Bottom of the lowest band, from local energies, in a one-dimensional lattice with a centre of inversion

A particle in the infinite continuum has H = −∇² + V, where

V = −4 C₁ + 4 C₂
C₁ = cos 3x
C₂ = cos 4x

Here x is the position times the lattice's wave number b, and energies are in units of ħ²b²/2m. Bound the least energy E₀, which is measured from V's mean.

Bounds are rounded outwards (lower ones down, upper ones up). Percentages come from the printed numbers.

Term by term V ≥ −(4×1 + 4×1) = −8, and subdividing the cell proves V ≥ v = −7.23. To improve on E₀ ≥ −7.23, write H = (∇ + ∇S)†·(∇ + ∇S) + ε, with S real and periodic. Here ε = V + ∇²S − |∇S|² is the local energy of exp(−S). The first term is nonnegative and annihilates exp(−S), so min ε ≤ E₀ ≤ max ε (Barta).

Build S from C₁ and C₂. Each symmetrized wave C below has −∇²C = tC, so its coefficient in ∇Cᵢ·∇Cⱼ is that in CᵢCⱼ times (tᵢ + tⱼ − t)/2.

wave | t | size at most
C₁ | 9 | 1
C₂ | 16 | 1
C₃ = cos x | 1 | 1
C₄ = cos 6x | 36 | 1
C₅ = cos 7x | 49 | 1
C₆ = cos 8x | 64 | 1

C₁² = 1/2 + (1/2) C₄, so |∇C₁|² = 9/2 − (9/2) C₄
C₁C₂ = (1/2) C₃ + (1/2) C₅, so ∇C₁·∇C₂ = 6 C₃ − 6 C₅
C₂² = 1/2 + (1/2) C₆, so |∇C₂|² = 8 − 8 C₆

For S = s₁C₁ + s₂C₂, ε has mean −4.5 s₁² − 8 s₂², and its terms include C₁ times −4 − 9 s₁ and C₂ times 4 − 16 s₂.

The coefficients −4/9 and 0.25 would make ∇²S cancel V. Tuned for a term-by-term estimate, S = −0.17 C₁ + 0.25 C₂ gives
ε = −0.63005 − 2.47 C₁ + 0.51 C₃ + 0.13005 C₄ − 0.51 C₅ + 0.5 C₆.
The waves add up to at most 4.121 in size, so E₀ ≥ −4.76.

Tuned for the true minimum, S = −0.26 C₁ + 0.19 C₂ gives
ε = −0.593 − 1.66 C₁ + 0.96 C₂ + 0.5928 C₃ + 0.3042 C₄ − 0.5928 C₅ + 0.2888 C₆.
Subdivision proves −2.71 ≤ ε ≤ 2.7 everywhere.

Since min ε is concave in S, it can be maximized numerically, and then proved by subdivision. The listed waves join S in order of their terms' sizes in the last ε above. The shortfall is measured from the upper end of −1.7271 ≤ E₀ ≤ −1.7270, which Ritz's method and a Schur complement give in 56 fully symmetric functions (the ground state is positive, so it has that symmetry).

waves in S | rounded coefficients of C₁, C₂ | E₀ ≥ | relative shortfall | time
C₁ and C₂ | −0.26, 0.19 | −2.695 | 56% | 17 ms
+ C₃, C₅ | −0.39, 0.19 | −2.024 | 17% | 18 ms
+ C₄, C₆ | −0.45, 0.16 | −1.960 | 13% | 20 ms
+ 6 more from the previous row's ε | −0.41, 0.17 | −1.765 | 2.2% | 44 ms

Add one wave to C₁ and C₂ and optimize again. C₃ with a rounded coefficient of 0.61 gives E₀ ≥ −2.455 (removing 25% of the shortfall), C₄ with 0.018 gives −2.582 (12%), C₅ with −0.020 gives −2.248 (46%) and C₆ with 0.0067 gives −2.552 (15%).

Second-order perturbation theory gives −4²×(1/2)/9 − 4²×(1/2)/16 ≈ −1.389, which is provably too high, by about 20% of |E₀|.